Checking a proposed bound for the Ising model in a tilted field on two triangles that share a side

Each site has a spin ½ with Pauli matrices X, Y, Z, and a string is a product of these. A bound on the lowest eigenvalue E₀ is claimed by adding the numbered lines. Is the proof sound, and is the claim true?
  (a) H = −2Z₁Z₂ − 2Z₁Z₃ − 2Z₂Z₃ − 2Z₂Z₄ − 2Z₃Z₄ − X₁ − X₂ − X₃ − X₄ − 2Z₁ − 2Z₂ − 2Z₃ − 2Z₄
    (1) −X₁ − 2Z₁ ≥ −√5, as these anticommute
    (2) −X₂ − 2Z₂ ≥ −√5, as these anticommute
    (3) −2Z₁Z₂ ≥ −2
    (4) −X₃ − 2Z₃ ≥ −√5, as these anticommute
    (5) −2Z₁Z₃ ≥ −2
    (6) −2Z₂Z₃ ≥ −2
    (7) −X₄ − 2Z₄ ≥ −√5, as these anticommute
    (8) −2Z₂Z₄ ≥ −2
    (9) −2Z₃Z₄ ≥ −2
    Claim: E₀ ≥ −10 − 4√5
  (b) H = −Z₁Z₂ − Z₁Z₃ − 2Z₂Z₃ − Z₂Z₄ − Z₃Z₄ − 3X₁ − 3X₂ − 3X₃ − 3X₄ − 2Z₁ − Z₂ − Z₃ − 2Z₄
    (1) −3X₁ − 2Z₁ ≥ −3, as when one string is ±1 the rest have mean 0
    (2) −3X₂ − Z₂ ≥ −3, as when one string is ±1 the rest have mean 0
    (3) −Z₁Z₂ ≥ −1
    (4) −3X₃ − 2Z₂Z₃ ≥ −3, as when one string is ±1 the rest have mean 0
    (5) −Z₃ ≥ −1
    (6) −Z₁Z₃ ≥ −1
    (7) −3X₄ − 2Z₄ ≥ −3, as when one string is ±1 the rest have mean 0
    (8) −Z₂Z₄ ≥ −1
    (9) −Z₃Z₄ ≥ −1
    Claim: E₀ ≥ −17
  (c) H = −Z₁Z₂ − Z₁Z₃ − Z₂Z₃ − Z₂Z₄ − Z₃Z₄ − 2X₁ − 2X₂ − 2X₃ − 2X₄ − Z₁ − Z₂ − Z₃ − Z₄
    (1) −2X₁ − Z₁ ≥ −√5, as these anticommute
    (2) −2X₂ − Z₂ ≥ −√5, as these anticommute
    (3) −Z₁Z₂ ≥ −1
    (4) −2X₃ ≥ −2
    (5) −Z₁Z₃ ≥ −1
    (6) −Z₂Z₃ ≥ −1
    (7) −2X₄ − Z₄ ≥ −√5, as these anticommute
    (8) −Z₂Z₄ ≥ −1
    (9) −Z₃Z₄ ≥ −1
    Claim: E₀ ≥ −7 − 3√5

Proved bounds are rounded outwards (lower ones down, upper ones up). Percentages come from the rounded numbers as printed.

(a) Line by line:
(1) (−X₁ − 2Z₁)² = 5, so the minimum is −√5.
(2) (−X₂ − 2Z₂)² = 5, so the minimum is −√5.
(3) (−2Z₁Z₂)² = 4, so the minimum is −2.
(4) (−X₃ − 2Z₃)² = 5, so the minimum is −√5.
(5) (−2Z₁Z₃)² = 4, so the minimum is −2.
(6) (−2Z₂Z₃)² = 4, so the minimum is −2.
(7) (−X₄ − 2Z₄)² = 5, so the minimum is −√5.
(8) (−2Z₂Z₄)² = 4, so the minimum is −2.
(9) (−2Z₃Z₄)² = 4, so the minimum is −2.
The left sides add up to H. So the proof is sound, and E₀ ≥ −10 − 4√5 ≥ −18.9443.

For an upper bound, take the state with Z₁ = Z₂ = Z₃ = Z₄ = 1. Only products of the fixed strings have nonzero means, so ⟨Z₁Z₂⟩ = ⟨Z₁Z₃⟩ = ⟨Z₂Z₃⟩ = ⟨Z₂Z₄⟩ = ⟨Z₃Z₄⟩ = 1, ⟨X₁⟩ = ⟨X₂⟩ = ⟨X₃⟩ = ⟨X₄⟩ = 0. This gives ⟨H⟩ = −2 − 2 − 2 − 2 − 2 − 2 − 2 − 2 − 2 = −18.

Hence −18.9443 ≤ E₀ ≤ −18, a gap of 5.2% of the trial energy's depth below the spectrum's mean (at 0). Numerically (uncertified) E₀ ≈ −18.2914, so the lower bound has 69% of the slack.

(b) Line by line:
(1) (−3X₁ − 2Z₁)² = 13, so the minimum is −√13, not −3. It is reached where no one string is ±1.
(2) (−3X₂ − Z₂)² = 10, so the minimum is −√10, not −3. It is reached where no one string is ±1.
(3) (−Z₁Z₂)² = 1, so the minimum is −1.
(4) (−3X₃ − 2Z₂Z₃)² = 13, so the minimum is −√13, not −3. It is reached where no one string is ±1.
(5) (−Z₃)² = 1, so the minimum is −1.
(6) (−Z₁Z₃)² = 1, so the minimum is −1.
(7) (−3X₄ − 2Z₄)² = 13, so the minimum is −√13, not −3. It is reached where no one string is ±1.
(8) (−Z₂Z₄)² = 1, so the minimum is −1.
(9) (−Z₃Z₄)² = 1, so the minimum is −1.
The left sides add up to H. With lines (1), (2), (4) and (7) corrected, the argument proves only E₀ ≥ −√13 − √10 − 1 − √13 − 1 − 1 − √13 − 1 − 1 = −5 − √10 − 3√13 ≥ −18.9790, against the claimed −17.

For an upper bound, take these blocks side by side (unnormalized, with Z = 1 on ↑):
  3|↑⟩ + |↓⟩ on site 1, with ⟨X₁⟩ = 3/5, ⟨Z₁⟩ = 4/5
  6|↑↑⟩ + 2|↑↓⟩ + 2|↓↑⟩ + |↓↓⟩ on sites 2 and 3, with ⟨X₂⟩ = ⟨X₃⟩ = 28/45, ⟨Z₂⟩ = ⟨Z₃⟩ = 7/9, ⟨Z₂Z₃⟩ = 29/45
  3|↑⟩ + |↓⟩ on site 4, with ⟨X₄⟩ = 3/5, ⟨Z₄⟩ = 4/5
A term's mean is the product of its parts' means in the blocks. This gives ⟨H⟩ = −(4/5)·(7/9) − (4/5)·(7/9) − 2·(29/45) − (7/9)·(4/5) − (7/9)·(4/5) − 3·(3/5) − 3·(28/45) − 3·(28/45) − 3·(3/5) − 2·(4/5) − 7/9 − 7/9 − 2·(4/5) = −238/15 ≤ −15.8666. That does not contradict the claim.

On any set of mutually anticommuting strings P, Σ⟨P⟩² ≤ 1, because the operator Σ⟨P⟩P has the mean Σ⟨P⟩² and squares to that same number. These inequalities can be added with weights. The weighted sets
  2 × {X₁, Z₁}
  1 × {X₂, Z₂}
  1 × {Z₁Z₂, X₁}
  1 × {X₃, Z₃}
  1 × {Z₁Z₃, X₃}
  2 × {Z₂Z₃, X₂}
  2 × {X₄, Z₄}
  1 × {Z₂Z₄, X₄}
  1 × {Z₃Z₄, X₃}
add up to ⟨Z₁Z₂⟩² + ⟨Z₁Z₃⟩² + 2⟨Z₂Z₃⟩² + ⟨Z₂Z₄⟩² + ⟨Z₃Z₄⟩² + 3⟨X₁⟩² + 3⟨X₂⟩² + 3⟨X₃⟩² + 3⟨X₄⟩² + 2⟨Z₁⟩² + ⟨Z₂⟩² + ⟨Z₃⟩² + 2⟨Z₄⟩² ≤ 12. By Cauchy–Schwarz, with each squared coupling divided by its coefficient in that sum,
  ⟨H⟩² ≤ 12·(1 + 1 + 4/2 + 1 + 1 + 9/3 + 9/3 + 9/3 + 9/3 + 4/2 + 1 + 1 + 4/2) = 288,
so E₀ ≥ −12√2 ≥ −16.9706. The claim is true, though its proof was not sound.

Hence −16.9706 ≤ E₀ ≤ −15.8666, a gap of 7.0% of the trial energy's depth below the spectrum's mean (at 0). Numerically E₀ ≈ −15.9350, so the lower bound has 94% of the slack.

(c) Line by line:
(1) (−2X₁ − Z₁)² = 5, so the minimum is −√5.
(2) (−2X₂ − Z₂)² = 5, so the minimum is −√5.
(3) (−Z₁Z₂)² = 1, so the minimum is −1.
(4) (−2X₃)² = 4, so the minimum is −2.
(5) (−Z₁Z₃)² = 1, so the minimum is −1.
(6) (−Z₂Z₃)² = 1, so the minimum is −1.
(7) (−2X₄ − Z₄)² = 5, so the minimum is −√5.
(8) (−Z₂Z₄)² = 1, so the minimum is −1.
(9) (−Z₃Z₄)² = 1, so the minimum is −1.
The left sides add up to H − (−Z₃), not to H. With the missing term bounded by its size, the argument proves only E₀ ≥ −√5 − √5 − 1 − 2 − 1 − 1 − √5 − 1 − 1 − 1 = −8 − 3√5 ≥ −14.7083, against the claimed −7 − 3√5 ≈ −13.7082.

For an upper bound, take these blocks side by side:
  3|↑⟩ + |↓⟩ on site 1, with ⟨X₁⟩ = 3/5, ⟨Z₁⟩ = 4/5
  4|↑⟩ + |↓⟩ on site 2, with ⟨X₂⟩ = 8/17, ⟨Z₂⟩ = 15/17
  4|↑⟩ + |↓⟩ on site 3, with ⟨X₃⟩ = 8/17, ⟨Z₃⟩ = 15/17
  3|↑⟩ + |↓⟩ on site 4, with ⟨X₄⟩ = 3/5, ⟨Z₄⟩ = 4/5
This gives ⟨H⟩ = −(4/5)·(15/17) − (4/5)·(15/17) − (15/17)·(15/17) − (15/17)·(4/5) − (15/17)·(4/5) − 2·(3/5) − 2·(8/17) − 2·(8/17) − 2·(3/5) − 4/5 − 15/17 − 15/17 − 4/5 = −3251/289 ≤ −11.2491. That does not contradict the claim.

The weighted sets
  4 × {X₁, Z₁}
  4 × {X₂, Z₂}
  3 × {Z₁Z₂, X₁}
  1 × {Z₁Z₂, X₂}
  4 × {X₃, Z₃}
  2 × {Z₁Z₃, X₁}
  2 × {Z₁Z₃, X₃}
  4 × {Z₂Z₃, X₂}
  4 × {X₄, Z₄}
  4 × {Z₂Z₄, X₄}
  3 × {Z₃Z₄, X₃}
  1 × {Z₃Z₄, X₄}
add up to 4⟨Z₁Z₂⟩² + 4⟨Z₁Z₃⟩² + 4⟨Z₂Z₃⟩² + 4⟨Z₂Z₄⟩² + 4⟨Z₃Z₄⟩² + 9⟨X₁⟩² + 9⟨X₂⟩² + 9⟨X₃⟩² + 9⟨X₄⟩² + 4⟨Z₁⟩² + 4⟨Z₂⟩² + 4⟨Z₃⟩² + 4⟨Z₄⟩² ≤ 36. By Cauchy–Schwarz,
  ⟨H⟩² ≤ 36·(1/4 + 1/4 + 1/4 + 1/4 + 1/4 + 4/9 + 4/9 + 4/9 + 4/9 + 1/4 + 1/4 + 1/4 + 1/4) = 145,
so E₀ ≥ −√145 ≥ −12.0416. The claim is true, though its proof was not sound.

Hence −12.0416 ≤ E₀ ≤ −11.2491, a gap of 7.0% of the trial energy's depth below the spectrum's mean (at 0). Numerically E₀ ≈ −11.2959, so the lower bound has 94% of the slack.